How small can the neptunium atom be?

The neptunium atom has 93 electrons and a fixed nucleus, with H = Σᵢ(−½∇ᵢ² − 93/rᵢ) + W (continuum, nonrelativistic, atomic units), where W sums 1/rᵢⱼ over 4278 pairs. What do bounds on energies prove about ⟨Σrᵢ⟩, ⟨Σrᵢ²⟩ and ⟨Σ1/rᵢ²⟩ in an exact ground state, of energy E?

Bounds are rounded outwards (lower ones down, upper ones up), as are the two percentages that pin ⟨Σ1/rᵢ²⟩. The gap and percentages come from the printed numbers.

The Hartree–Fock determinant [Rn] 5f⁶ 7s ⁸F gives E ≤ −26331. So for an observable A and any number t, a lower bound L on H + tA gives, in the ground state, t⟨A⟩ ≥ L − E ≥ L + 26331. Smearing the 93 electrons to Gaussians of width s lowers their repulsion, and their difference from a screening charge (charges q shaped like exp(−r²/a²)) has a positive Coulomb energy. Dropping that square gives Onsager's inequality W ≥ Σᵢu(rᵢ) − D, with u(r) = maxₛ[Σq erf(r/√(a² + s²))/r − 1/(√(2π)s)] and D = ΣΣqq′/√(π(a² + a′²)). That leaves independent electrons, whose lowest levels we add up. At t = 0, (q, a) = (3.9, 0.023), (15.9, 0.087), (38.6, 0.27), (32.6, 0.91) gives D ≤ 10229.55 (the unrounded sum of self-energies near 264, 1159, 2202, 466 and cross terms near 778, 627, 158, 2441, 640, 1496). At a few radii, with one term for each Gaussian and the smeared electron's self-energy last, adding the terms as rounded:

r | best s | u(r) | screened charge 93 − ru
0.01 | 0.012 | 162 + 203 + 161 + 40 − 33 = 533 | 87.7
0.03 | 0.017 | 112 + 195 + 160 + 40 − 23 = 484 | 78.5
0.1 | 0.035 | 39.0 + 138.1 + 153.1 + 40.2 − 11.4 = 359.0 | 57.1
0.3 | 0.083 | 13.0 + 53.0 + 111.5 + 38.9 − 4.8 = 211.6 | 29.5
1 | 0.30 | 3.90 + 15.90 + 38.58 + 28.04 − 1.33 = 85.09 | 7.9
3 | 1.2 | 1.30 + 5.30 + 12.86 + 10.81 − 0.33 = 29.94 | 3.2
10 | 4.2 | 0.390 + 1.589 + 3.857 + 3.257 − 0.095 = 8.998 | 3.0

Lower bounds on the filled levels of −½∇² − 93/r + u are 1s² −3806.42, 2s² −666.74, 2p⁶ −647.24, 3s² −170.16, 3p⁶ −160.13, 3d¹⁰ −140.94, 4s² −43.69, 4p⁶ −38.95, 4d¹⁰ −30.00, 4f¹⁴ −17.53, 5s² −9.70, 5p⁶ −7.81, 5d¹⁰ −4.44, 6s² −1.60, 6p⁶ −1.15, 5f⁷ −0.62, so E ≥ −16531.86 − 10229.55 ≥ −26762. That gap, 431 or 1.6% of the upper bound's size, gets divided by t, so t can't be small, while a large t distorts the atom.

The virial theorem puts the kinetic energy at T ≤ 26762. Hardy's inequality gives ⟨Σ1/rᵢ²⟩ ≤ 8T ≤ 214096. Filling oscillator shells, 2 × 1.5 + 6 × 2.5 + 12 × 3.5 + 20 × 4.5 + 30 × 5.5 + 23 × 6.5 = 464.5, gives ⟨Σrᵢ²⟩ ≥ 464.5²/2T ≥ 4. Filling hydrogenic ones gives ⟨Σ1/rᵢ⟩ ≤ 2√((2/2 + 8/8 + 18/18 + 32/32 + 33/50)T) ≤ 707, so ⟨Σrᵢ⟩ ≥ 93²/707 ≥ 12.2. Adding tA to the one-electron potential, and refitting the screening, gives, around the best t:

A | t | L | ⟨A⟩
Σ1/rᵢ² | −0.02 | −27773 | ≤ 72100
Σ1/rᵢ² | −0.05 | −29745 | ≤ 68280
Σ1/rᵢ² | −0.1 | −36198 | ≤ 98670
Σ1/rᵢ² | 0.03 | −25527 | ≥ 26800
Σ1/rᵢ² | 0.07 | −24225 | ≥ 30085
Σ1/rᵢ² | 0.15 | −22301 | ≥ 26866
Σrᵢ | 50 | −24847 | ≥ 29.6
Σrᵢ | 100 | −23234 | ≥ 30.9
Σrᵢ | 200 | −20345 | ≥ 29.9
Σrᵢ² | 50 | −25633 | ≥ 13
Σrᵢ² | 100 | −24856 | ≥ 14
Σrᵢ² | 200 | −23600 | ≥ 13

With the term 100r², (q, a) = (2.3, 0.018), (8.9, 0.057), (26, 0.16), (55.9, 0.42) gives D ≤ 12986.60 and, per electron, the lower bounds 1s² −3757.92, 2s² −619.37, 2p⁶ −599.58, 3s² −125.66, 3p⁶ −115.48, 3d¹⁰ −95.80, 4s² 0.16, 4p⁶ 4.92, 4d¹⁰ 13.90, 4f¹⁴ 26.19, 5s² 48.25, 5p⁶ 50.65, 5d¹⁰ 54.93, 5f¹⁴ 59.88, 5g 61.87, so H + tA ≥ −11868.87 − 12986.60 ≥ −24856. Hence ⟨Σrᵢ²⟩ ≥ (−24856 + 26331)/100 ≥ 14. Compared with t = 0, this filling has 7 more in 5f and 1 more in 5g, with 2 fewer in 6s and 6 fewer in 6p.

With the term 100r, (q, a) = (2.4, 0.018), (9.1, 0.059), (27.1, 0.16), (54.4, 0.43) gives D ≤ 13006.54 and, per electron, the lower bounds 1s² −3753.16, 2s² −610.73, 2p⁶ −591.82, 3s² −111.33, 3p⁶ −101.61, 3d¹⁰ −82.93, 4s² 20.72, 4p⁶ 25.33, 4d¹⁰ 33.98, 4f¹⁴ 45.67, 5s² 69.34, 5p⁶ 71.63, 5d¹⁰ 75.77, 5f¹⁴ 80.76, 5g 84.25, so H + tA ≥ −10226.67 − 13006.54 ≥ −23234. Hence ⟨Σrᵢ⟩ ≥ (−23234 + 26331)/100 ≥ 30.9.

The term −0.05/r² lowers the effective l of s states to √(¼ − 0.1) − ½ = −0.11. Then (q, a) = (3.7, 0.02), (15.3, 0.081), (38.9, 0.26), (33.1, 0.9) gives D ≤ 10424.84 and, per electron, the lower bounds 1s² −4947.89, 2s² −780.52, 2p⁶ −673.17, 3s² −195.16, 3p⁶ −165.14, 3d¹⁰ −142.38, 4s² −50.29, 4p⁶ −40.13, 4d¹⁰ −30.21, 4f¹⁴ −17.35, 5s² −11.51, 5p⁶ −8.13, 5d¹⁰ −4.51, 6s² −1.88, 6p⁶ −1.18, 7s² −0.63, 5f⁵ −0.61, so H + tA ≥ −19319.21 − 10424.84 ≥ −29745. Hence ⟨Σ1/rᵢ²⟩ ≤ (−29745 + 26331)/(−0.05) ≤ 68280.

For comparison, per electron in the determinant's (not canonical) orbitals:

subshell | ⟨1/r²⟩ | ⟨r⟩ | ⟨r²⟩
1s | 17125 | 0.0163 | 0.000354
2s | 1944 | 0.0680 | 0.00541
2p | 650 | 0.0573 | 0.00397
3s | 457 | 0.169 | 0.0325
3p | 153 | 0.160 | 0.0296
3d | 89.8 | 0.139 | 0.0224
4s | 125 | 0.360 | 0.145
4p | 41.6 | 0.359 | 0.146
4d | 23.4 | 0.355 | 0.144
4f | 14.4 | 0.341 | 0.135
5s | 31.9 | 0.744 | 0.616
5p | 10.4 | 0.776 | 0.674
5d | 5.09 | 0.869 | 0.856
5f | 1.74 | 1.33 | 2.19
6s | 5.18 | 1.76 | 3.47
6p | 1.48 | 2.01 | 4.55
7s | 0.295 | 6.03 | 41.2
sum over all 93 | 45910 | 58.8 | 107

So ⟨Σ1/rᵢ²⟩, of which 1s supplies 75%, is pinned between 65% and 149% of the determinant's value. The bound on ⟨Σrᵢ⟩ reaches 53% (from T alone, 21%), and that on ⟨Σrᵢ²⟩, of which 7s supplies 39%, reaches 13% (from T alone, 3.7%). Neither gets an upper bound, since for t < 0 the energy is unbounded below.